A strict-correlation bound on the ground state of six electrons hopping on 7 sites of a honeycomb lattice

A finite lattice model has six spin-½ electrons, at most two per site. Along two unit vectors at 60°, the sites are A (2,0), B (0,1), C (1,1), D (3,1), E (4,1), F (1,2), G (2,2):

     A
  B C   D E
     F G

The Coulomb pair energy 60/r is rounded to w = 60, 35, 30, 23, 20, 15 at squared distances r² = 1, 3, 4, 7, 9, 16. A pair on one site has w = 90. An attraction −w to each of B, D and E (−90 on the site itself) gives the rounded site energies v = A −93, B −125, C −110, D −170, E −165, F −93, G −118. With n_i counting the particles on site i, the Hamiltonian is Ĥ = T + Σ v_i n_i + W, where W is the total repulsion and T hops with amplitude −t = −3 along the bonds AC, BC, CF, DE, DG, FG. E₀ is its lowest eigenvalue.

Bounds are rounded outwards (lower ones down, upper ones up). Gaps come from the printed numbers.

The pair energies are
   A  B  C  D  E  F  G
A 90 35 60 35 23 35 30
B    90 60 20 15 35 23
C       90 30 20 60 35
D          90 60 35 60
E             90 23 35
F                90 60
G                   90

Upper bounds. Without hopping, a best configuration (list of occupied sites) is ABBDEE, with repulsion 551 and site energy −843, so E₀ ≤ −292. A trial vector from diagonalizing 1225 states of least |S_z| gives E₀ ≤ −297.16, with ⟨n⟩ = A 0.02, B 1.96, C 0.05, D 1.02, E 1.98, F 0.43, G 0.55 (rounding makes them total 6.01). Gaps are relative to the 5.16 that hopping gains.

Lower bounds. For any potential u, Ĥ = (T + Σ (v_i + u_i) n_i) + (W − Σ u_i n_i). The first part describes free fermions, and is at least the sum of its lowest filled levels, which are rounded down here. The second is classical, and is at least its minimum over the 357 configurations.
1. Take u = 0. The filled levels sum to −2·171.55 − 2·163.63 − 2·125.60 = −921.56. The classical minimum is 500, at ABEEFG. So E₀ ≥ −421.56 (gap 2411%).
2. Take u = −v, which leaves bare hopping. The filled levels sum to −2·5.80 − 2·4.25 − 2·1.56 = −23.22. The classical minimum is 551 − 843 = −292, at ABBDEE (tied with BBDEEF and BBDEEG). So E₀ ≥ −315.22 (gap 350%).
3. Take the mean field of the trial occupations, Σ_{j≠i} w_ij ⟨n_j⟩ + 45⟨n_i⟩, rounded and shifted: u = (15, 0, 66, 84, 40, 36, 58). The filled levels sum to −2·125.24 − 2·125.12 − 2·86.12 = −672.96. The classical minimum is 541 − 263 = 278, at ABCDEG. So E₀ ≥ −394.96 (gap 1895%).
4. Maximize over u, which is Kohn–Sham theory with the strictly correlated functional, and round: u = (0, 26, 28, 76, 57, 3, 28). The filled levels sum to −2·108.64 − 2·99.60 − 2·95.64 = −607.76. The classical minimum is 519 − 213 = 306, at ABBDEG (tied with BBDEEF, BBDEEG and BCDEEG). So E₀ ≥ −301.76 (gap 89%).

Before u is rounded, mixtures of the free ground states and of the classical minima share one density, A 0.03, B 1.91, C 0.09, D 1.00, E 1.97, F 0.30, G 0.70 (uncertified). The determinant of the filled levels is itself a trial state, with energy at most −285.7, which is worse than not hopping at all. The gap of 4.60 has two sources: the trial vector lies 3.47 above step 4's sum of levels and 1.13 above its classical minimum. Eight of the vector's likeliest configurations are
configuration | repulsion W | Σu | W − Σu above its minimum | probability
BBDEEG | 576 | 270 | 0 | 0.495
BBDEEF | 551 | 245 | 0 | 0.402
BCDEEG | 578 | 272 | 0 | 0.028
BBDDEE | 650 | 318 | 26 | 0.013
ABBDEE | 551 | 242 | 3 | 0.011
BBDDEF | 573 | 264 | 3 | 0.011
BCDEEF | 566 | 247 | 13 | 0.0093
BBCDEE | 590 | 270 | 14 | 0.0074

Changing the hopping, with u optimized anew and each gap relative to that hopping's gain:
t | E₀ ≥, with u = 0 | E₀ ≥, best u | E₀ ≤ | gap
1 | −420.2 | −294.81 | −293.24 | 127%
3 | −421.6 | −301.76 | −297.16 | 89%
10 | −436.8 | −337.69 | −322.51 | 50%
30 | −535.3 | −463.63 | −437.58 | 18%
100 | −1047.8 | −976.85 | −938.84 | 5.9%